Moment hierarchy for the transverse-field Ising antiferromagnet on the stacked triangular lattice, J = (1, 1), h = 3

Spins 1/2 with Pauli matrices X, Y, Z sit on the infinite stacked triangular lattice (identical layers directly above each other). Its 3D cell has one site (A), and A(1,0,0) is A shifted by (1,0,0) cells. Each cell's four bonds form two symmetry classes:
class 1, J₁ = 1: A–A(1,0,0), A–A(0,1,0), A–A(1,−1,0) (in a layer, making sheets)
class 2, J₂ = 1: A–A(0,0,1) (between layers, making chains)
H = Σ J ZᵢZⱼ − h Σ Xᵢ counts each bond once, with h = 3. Bound the ground-state energy per site, e.

Bounds and proved ranges are rounded outwards (lower ends down, upper ends up), and a tiny safety margin can shift even round values. Gaps and percentages come from the printed numbers.

Let z₁, z₂ be the means of ⟨ZZ⟩ over each class and x that of ⟨X⟩ over the sites. Then e = 3z₁ + z₂ − 3x. Squares give a first bound. Products are symmetrized, so that anticommuting strings cancel, and a string outside H is bounded by ±1.
Call A site 0 and A(1,0,0), A(−1,0,0), A(0,1,0), A(0,−1,0), A(1,−1,0), A(−1,1,0), A(0,0,1), A(0,0,−1) sites 1 to 8, with T₁ = Z₀Z₁+Z₀Z₂+Z₀Z₃+Z₀Z₄+Z₀Z₅+Z₀Z₆, T₂ = Z₀Z₇+Z₀Z₈ and T₃ = X₀. For V = −1.38 − 0.14 T₁ − 0.17 T₂ + T₃,
  0 ≤ V² = 1.9044 + 0.3864 T₁ + 0.4692 T₂ − 2.76 T₃ + 0.0196 T₁² + 0.0476 T₁T₂ − 0.28 T₁T₃ + 0.0289 T₂² − 0.34 T₂T₃ + T₃².
On average T₁ = 6z₁, T₂ = 2z₂, T₃ = x, T₁² ≤ 24 + 12z₁, T₁T₂ ≤ 12, T₁T₃ = 0, T₂² ≤ 4, T₂T₃ = 0 and T₃² = 1, so 2.5536 z₁ + 0.9384 z₂ − 2.76 x ≥ −4.0616.
Multiplying by 25/23 gives e ≥ −4.41479 + R, with the remainder R = 0.22435 z₁ − 0.02 z₂ (rounded away from zero). Since z₁ ≥ −1 and z₂ ≤ 1, R ≥ −0.24435. So e ≥ −4.6592.

Any state bounds e from above. These repeat a unit along the given cell vectors, perhaps with commuting or disjoint gates on top, so that interval arithmetic can evaluate them on the infinite lattice.
optimized unit | repeated by | e ≤
six unentangled spins | (2,−1,0) (1,1,0) (0,0,2) | −3.2724
six spins with 24 commuting gates exp(−iθSᶻSᶻ), one a bond, in local axes | (2,−1,0) (1,1,0) (0,0,2) | −3.3526
one 6-site cluster | (2,−1,0) (1,1,0) (0,0,2) | −3.3034
one 6-site cluster joined by two 3-site gates | (2,−1,0) (1,1,0) (0,0,2) | −3.3265

The matrix ⟨P†Q⟩ over any list of operators is positive semidefinite in every state. A ground state averaged over symmetries keeps its energy, so entries can be equated under translations and 24 point operations, and many vanish or coincide by spin symmetries and time reversal. Optimizing over the remaining entries, or moments, is a semidefinite program, whose dual certificate is verified in interval arithmetic. The list is centred on A, with 1 included, and reach is the sum of an operator's sites' distances from the centre, in bonds. For example, with A, A(1,0,0), A(0,0,1), A(−1,0,0) as sites 0 to 3, the matrix's real part includes
P \ Q | Z₀ | Z₁ | Z₂ | Z₃ | iY₀
Z₀ | 1 | z₁ | z₂ | z₁ | x
Z₁ | z₁ | 1 | ⟨Z₁Z₂⟩ | ⟨Z₁Z₃⟩ | 0
Z₂ | z₂ | ⟨Z₁Z₂⟩ | 1 | ⟨Z₁Z₂⟩ | 0
Z₃ | z₁ | ⟨Z₁Z₃⟩ | ⟨Z₁Z₂⟩ | 1 | 0
iY₀ | x | 0 | 0 | 0 | 1

rung | operators added (how many) | moments | e ≥ | relative gap to −3.3526 | uncertified z₁, z₂, x | seconds
1 | X, Y, Z to reach 1 (27); H's own bond strings to reach 1 (8) | 25 | −3.6218 | 8.0% | −0.31, −0.57, 0.71 | <0.1
2 | X, Y, Z to reach 3 (273); H's own bond strings to reach 4 (82) | 297 | −3.4944 | 4.2% | −0.31, −0.59, 0.66 | 1
3 | other Pauli strings on bonds to reach 2 (112) | 670 | −3.4276 | 2.2% | −0.24, −0.47, 0.75 | 3
4 | other Pauli strings on bonds to reach 4 (656) | 1857 | −3.4126 | 1.8% | −0.23, −0.46, 0.75 | 23

Starting from rung 3's −3.4276, each group of operators is either dropped or extended by one shell, and the extensions' gains were used to choose rung 4:
operators | e ≥ if dropped | next reach (how many) | moments | e ≥ if extended
X, Y, Z | −3.5358 | 4 (567) | 1042 | −3.4230
H's own bond strings | −3.4606 | 5 (198) | 906 | −3.4268
other Pauli strings on bonds | −3.4944 | 3 (464) | 1492 | −3.4137
Dropping X, Y, Z costs most, 0.1082 or 144% of that rung's gap. Of the extensions that were run, that of other Pauli strings on bonds gains most, 0.0139 or 19% of that rung's gap.

Rung 4 raises the −4.6592 worked out above to −3.4126, with a separate certificate that isn't printed. So −3.4126 ≤ e ≤ −3.3526, which is 0.0802 to 0.1402 below the unentangled state's −3.2724. Diagonalizing 16 sites with periods (2,0,1) (2,−2,−1) (0,2,−2) gives an uncertified −3.3042, which the upper bound rules out for the infinite lattice. Minimizing and maximizing a mean under rung 3 and e ≤ −3.3526 bounds it too.
symmetry-averaged mean | rung 4, uncertified | best trial state | proved range
z₁ | −0.233 | −0.212 | −0.300 to −0.136
z₂ | −0.460 | −0.414 | −0.655 to −0.218
x | 0.752 | 0.768 | 0.608 to 0.897
ZZ on A–A(1,0,1) (2 steps) | 0.202 | not run | 0.077 to 0.295
ZZ on A–A(1,1,0) (2 steps) | 0.373 | not run | 0.069 to 0.589
ZZ on A–A(1,1,1) (3 steps) | −0.367 | not run | −0.587 to −0.056
ZZ on A–A(2,0,1) (3 steps) | 0.172 | not run | not run
ZZ on A–A(1,1,2) (4 steps) | 0.367 | not run | not run

At other values of h, rung 3 and a state with commuting gates, its repeating unit and angles chosen afresh for each row, give these bounds, beside the rung's uncertified means:
h | e ≥ | e ≤ | relative gap | z₁ | z₂ | x | ZZ on A–A(1,0,1)
0 | −2.0001 | −1.9999 | 0.010% | −0.33 | −1.00 | 0.00 | 0.33
1 | −2.2156 | −2.1846 | 1.4% | −0.33 | −0.82 | 0.42 | 0.32
2 | −2.7445 | −2.6701 | 2.8% | −0.29 | −0.63 | 0.62 | 0.28
4 | −4.2487 | −4.2040 | 1.1% | −0.14 | −0.23 | 0.90 | 0.08
5 | −5.1886 | −5.1693 | 0.37% | −0.09 | −0.13 | 0.96 | 0.03
7 | −7.1341 | −7.1270 | 0.10% | −0.06 | −0.08 | 0.98 | 0.01